First hole band in a continuum model of twisted bilayer MoSe₂ at 4.5°, with a 10 meV bias

Take a moiré period of 4.2 nm and a mass of 0.6 mₑ, rounded so that a wave p = (h, j), in reciprocal vectors 60° apart, costs 189|p|² = 189(h² + hj + j²) meV. Summing over g = (1, 0), (−1, 1), (0, −1), and with illustrative couplings, one valley's holes see −16 Σ cos(g·r + 128°) + 5 in layer 1 and −16 Σ cos(g·r − 128°) − 5 in layer 2. Tunnelling out of layer 2 multiplies by −13 Σ exp(iq·r), over q = (−1/3, −1/3), (2/3, −1/3), (−1/3, 2/3). Bloch vector k has p = k + G + K in layer 1 and k + G − K in layer 2, with K = (1/3, 1/3). G is any reciprocal vector. With bands E₁(k) ≤ E₂(k) ≤ …, bound the first one's width W and the gap Δ = min E₂ − max E₁, and test whether the band is topological.

Bounds not marked as approximate are rounded outwards (lower ones down, upper ones up), scaled squared distances up and margins down. Percentages and bounds on W and Δ come from the printed numbers.

The potential is at least −52.6 and the tunnelling at most 39 in norm, so H ≥ 189|p|² − 91.6. Using that on the waves beyond a cutoff, in the Schur complement, gives a lower matrix to set against Ritz's. At Γ and ±K, combine each wave with its turns by 120°, which takes (1, 0) to (−1, 1), and by 240°, weighted by 1, ωᵐ and ω²ᵐ, with ω = exp(2πi/3). H conserves this rotation index m, and the waves with |p|² ≤ 1/3 give these small matrices:

k | m | layer: diagonal entry | size of coupling | lowest level ≤ | with more waves
Γ | 0 | 1: 63 + 5 − 16 cos 128° ≈ 77.85; 2: 63 − 5 − 16 cos 128° ≈ 67.85 | 26 | 46.4 | [45.9, 46.0]
Γ | 1 | 1: 63 + 5 − 16 cos 248° ≈ 73.99; 2: 63 − 5 − 16 cos 248° ≈ 63.99 | 13 | 55.1 | [52.9, 53.0]
Γ | 2 | 1: 63 + 5 − 16 cos 8° ≈ 52.16; 2: 63 − 5 − 16 cos 8° ≈ 42.16 | 13 | 33.3 | [32.7, 32.8]
K | 0 | 1: 63 + 5 − 16 cos 128° ≈ 77.85; 2: −5 | 13√3 | −10.7 | [−12.4, −12.3]
K | 1 | 1: 63 + 5 − 16 cos 8° ≈ 52.16 | – | 52.2 | [48.4, 48.5]
K | 2 | 1: 63 + 5 − 16 cos 248° ≈ 73.99 | – | 74.0 | [70.3, 70.4]
−K | 0 | 1: 5; 2: 63 − 5 − 16 cos 128° ≈ 67.85 | 13√3 | −2.2 | [−3.8, −3.7]
−K | 1 | 2: 63 − 5 − 16 cos 8° ≈ 42.16 | – | 42.2 | [38.6, 38.7]
−K | 2 | 2: 63 − 5 − 16 cos 248° ≈ 63.99 | – | 64.0 | [60.7, 60.8]

In the whole zone |k| ≤ 1/√3, and one lower matrix serves for all levels below 50 if the omitted waves lie higher:

waves | omitted waves at least | upper − lower for E₁ and E₂ at the corners
24 | 189(√(13/3) − 1/√3)² − 91.6 ≈ 336 | up to about 0.15
42 | 189(√(19/3) − 1/√3)² − 91.6 ≈ 619 | up to about 0.0012

The rotations and a mirror with complex conjugation leave 1/6 of the zone, a triangle with corners Γ = (0, 0), K′ = (2/3, −1/3) and K = (1/3, 1/3) (K′ is equivalent to −K). Cut it into cells, and let μ ≤ E₁ be the lower matrix's least eigenvalue. For any point c, μ − 189|k − c|² is concave in k, so its least value at the corners bounds the whole cell. With rounded entries, four triangles give E₁ ≥ −16.4:

corners | μ there | c | 189 × squared distance to c | least difference
Γ, (1/3, −1/6), (1/6, 1/6) | 32.7, 8.8, 1.7 | (0.21, 0.08) | 12.8, 8.7, 1.1 | 0.1
(1/6, 1/6), (1/3, −1/6), K | 1.7, 8.8, −12.4 | (0.33, 0.2) | 6.3, 25.2, 3.5 | −16.4
(1/3, −1/6), (1/2, 0), K | 8.8, −1.2, −12.4 | (0.33, 0.2) | 25.2, 6.6, 3.5 | −16.4
(1/3, −1/6), K′, (1/2, 0) | 8.8, −3.8, −1.2 | (0.6, −0.19) | 12.4, 3.0, 5.2 | −6.8

From above, freeze each cell's lowest state at its centre. Its energy is convex in k, so the corners prove E₁ ≤ 40.3:

corners | frozen state's energy there
Γ, (1/6, −1/12), (1/6, 1/6) | 40.3, 28.7, 6.2
(1/6, −1/12), (1/3, −1/6), (1/6, 1/6) | 25.9, 17.0, 11.6
(1/6, 1/6), (1/3, −1/6), K | 2.3, 29.0, −9.9
(1/3, −1/6), K′, K | 14.7, 14.3, 17.7

E₂ is bounded from below like E₁, after adding to the lower matrix a large multiple of the projector on the centre's lowest state, which has rank one. Conversely, E₁ ≤ −12.316 at K, E₁ ≥ 32.711 at Γ and E₂ ≤ 19.704 at (25/48, −1/24), found by the bisection below, so Δ ≤ −13.007 and W ≥ 45.027. The slack is the distance to that, as a share of it. Now bisect the worst cell repeatedly, each half keeping its parent's bound if that is better. Here the corner values and distances aren't rounded.

triangles, at most | min E₁ ≥ | max E₁ ≤ | min E₂ ≥ | W ≤ | slack | time
4 | −16.0 | 40.3 | 12.6 | 56.3 | 25% | 92 ms
16 | −12.319 | 32.726 | 19.300 | 45.045 | 0.040% | 0.4 s
64 | −12.319 | 32.726 | 19.702 | 45.045 | 0.040% | 0.99 s

So 45.027 ≤ W ≤ 45.045 and −13.024 ≤ Δ ≤ −13.007 meV. The bands overlap in energy, so these bounds don't show that band 1 is separate, or decide its Chern number.

As the phase varies from its 128°, these are the lowest state's m and the least margin by which it lies below the next:

phase | Γ | K | −K
10° | 0, by 35 | 0, by 73 | 0, by 60
40° | 0, by 24 | 0, by 75 | 0, by 60
70° | 0, by 9.1 | 0, by 68 | 0, by 50
100° | 2, by 4.9 | 0, by 62 | 0, by 44
130° | 2, by 13 | 0, by 60 | 0, by 42
160° | 2, by 9.0 | 0, by 64 | 0, by 45

So bands 1 and 2 touch at Γ between 70 and 100°.